Three-spin clusters in a Heisenberg magnet on a triangle with three tails

Site i has spin sᵢ and spin vector Sᵢ (ħ = 1). Enclose the lowest eigenvalue E₀ of
  (a) H = S₁·S₂ + S₁·S₃ + S₁·S₄ + S₂·S₃ + S₂·S₅ + 3S₃·S₆, with all spins 1/2
  (b) H = 2S₁·S₂ + 2S₁·S₃ + 4S₁·S₄ + 3S₂·S₃ + 3S₂·S₅ + 3S₃·S₆, with all spins 1/2

Bounds are rounded outwards (lower ones down, upper ones up). Percentages come from the rounded numbers as printed.

(a) Giving each term its own lowest eigenvalue, E₀ ≥ −6. On the doublets of three spins ½, the swaps 2Sᵢ·Sⱼ + ½ act as reflections in mirrors 60° apart. So a cluster with couplings u, v, w has the levels −(u + v + w)/4 ± R/2, with R² = u² + v² + w² − uv − uw − vw, and a quartet at (u + v + w)/4. Split H into these parts:
  (1/6)S₁·S₂ + (1/6)S₁·S₃ + (1/6)S₂·S₃ has R² = 1/36 + 1/36 + 1/36 − 1/36 − 1/36 − 1/36 = 0, minimum −1/8
  (1/2)S₁·S₂ + S₁·S₄ has R² = 1/4 + 1 − 1/2 = 3/4, minimum −3/8 − √3/4
  (1/3)S₁·S₂ + (2/3)S₂·S₅ has R² = 1/9 + 4/9 − 2/9 = 1/3, minimum −1/4 − √3/6
  (5/6)S₁·S₃ + (5/3)S₃·S₆ has R² = 25/36 + 25/9 − 25/18 = 25/12, minimum −5/8 − 5√3/12
  (1/6)S₂·S₃ + (1/3)S₂·S₅ has R² = 1/36 + 1/9 − 1/18 = 1/12, minimum −1/8 − √3/12
  (2/3)S₂·S₃ + (4/3)S₃·S₆ has R² = 4/9 + 16/9 − 8/9 = 4/3, minimum −1/2 − √3/3
The shared terms add up: 1/6 + 1/2 + 1/3 = 1 for S₁·S₂; 1/6 + 5/6 = 1 for S₁·S₃; 1/6 + 1/6 + 2/3 = 1 for S₂·S₃; 2/3 + 1/3 = 1 for S₂·S₅; 5/3 + 4/3 = 3 for S₃·S₆. So E₀ ≥ −2 − 5√3/4 ≥ −4.1651.

For an upper bound, take a + 3b, where a = (1,2)(3,6)(4,5), b = (1,4)(2,5)(3,6) are products of singlets (↑↓ − ↓↑)/√2. Between two of them, Sᵢ·Sⱼ is −3/4 or 3/4 times the overlap if their bonds link i to j in an odd or even number of steps, and otherwise 0. So
  ⟨a|H|a⟩ = (3/4)(−1 − 3) = −3
  ⟨a|b⟩ = 1/2, ⟨a|H|b⟩ = (3/8)(−1 − 1 − 1 − 3) = −9/4
  ⟨b|H|b⟩ = (3/4)(−1 − 1 − 3) = −15/4
and ⟨H⟩ = [−3 + 6·(−9/4) + 9·(−15/4)]/[1 + 6·(1/2) + 9] = −201/52 ≤ −3.8653.

Hence −4.1651 ≤ E₀ ≤ −3.8653, a gap of 7.8% of the trial energy's depth below the spectrum's mean (at 0). Numerically (uncertified) E₀ ≈ −3.9319, so the lower bound has 78% of the slack.

(b) Term by term, E₀ ≥ −51/4. Split H into these parts:
  (2/3)S₁·S₂ + (2/3)S₁·S₃ + (2/3)S₂·S₃ has R² = 4/9 + 4/9 + 4/9 − 4/9 − 4/9 − 4/9 = 0, minimum −1/2
  (4/3)S₁·S₂ + (8/3)S₁·S₄ has R² = 16/9 + 64/9 − 32/9 = 16/3, minimum −1 − 2√3/3
  (2/3)S₁·S₃ + (4/3)S₁·S₄ has R² = 4/3, minimum −1/2 − √3/3
  (2/3)S₁·S₃ + (4/3)S₃·S₆ has R² = 4/3, minimum −1/2 − √3/3
  (3/2)S₂·S₃ + 3S₂·S₅ has R² = 9/4 + 9 − 9/2 = 27/4, minimum −9/8 − 3√3/4
  (5/6)S₂·S₃ + (5/3)S₃·S₆ has R² = 25/12, minimum −5/8 − 5√3/12
Here 2/3 + 4/3 = 2 for S₁·S₂; 2/3 + 2/3 + 2/3 = 2 for S₁·S₃; 2/3 + 3/2 + 5/6 = 3 for S₂·S₃; 8/3 + 4/3 = 4 for S₁·S₄; 4/3 + 5/3 = 3 for S₃·S₆. So E₀ ≥ −17/4 − 5√3/2 ≥ −8.5802.

For an upper bound, take a + 3b, where a = (1,4)(2,3)(5,6), b = (1,4)(2,5)(3,6). So
  ⟨a|H|a⟩ = (3/4)(−4 − 3) = −21/4
  ⟨a|b⟩ = 1/2, ⟨a|H|b⟩ = (3/8)(−4 − 3 − 3 − 3) = −39/8
  ⟨b|H|b⟩ = (3/4)(−4 − 3 − 3) = −15/2
and ⟨H⟩ = [−21/4 + 6·(−39/8) + 9·(−15/2)]/[1 + 6·(1/2) + 9] = −102/13 ≤ −7.8461.

Hence −8.5802 ≤ E₀ ≤ −7.8461, a gap of 9.4% of the trial energy's depth below the spectrum's mean (at 0). Numerically E₀ ≈ −7.9899, so the lower bound has 80% of the slack.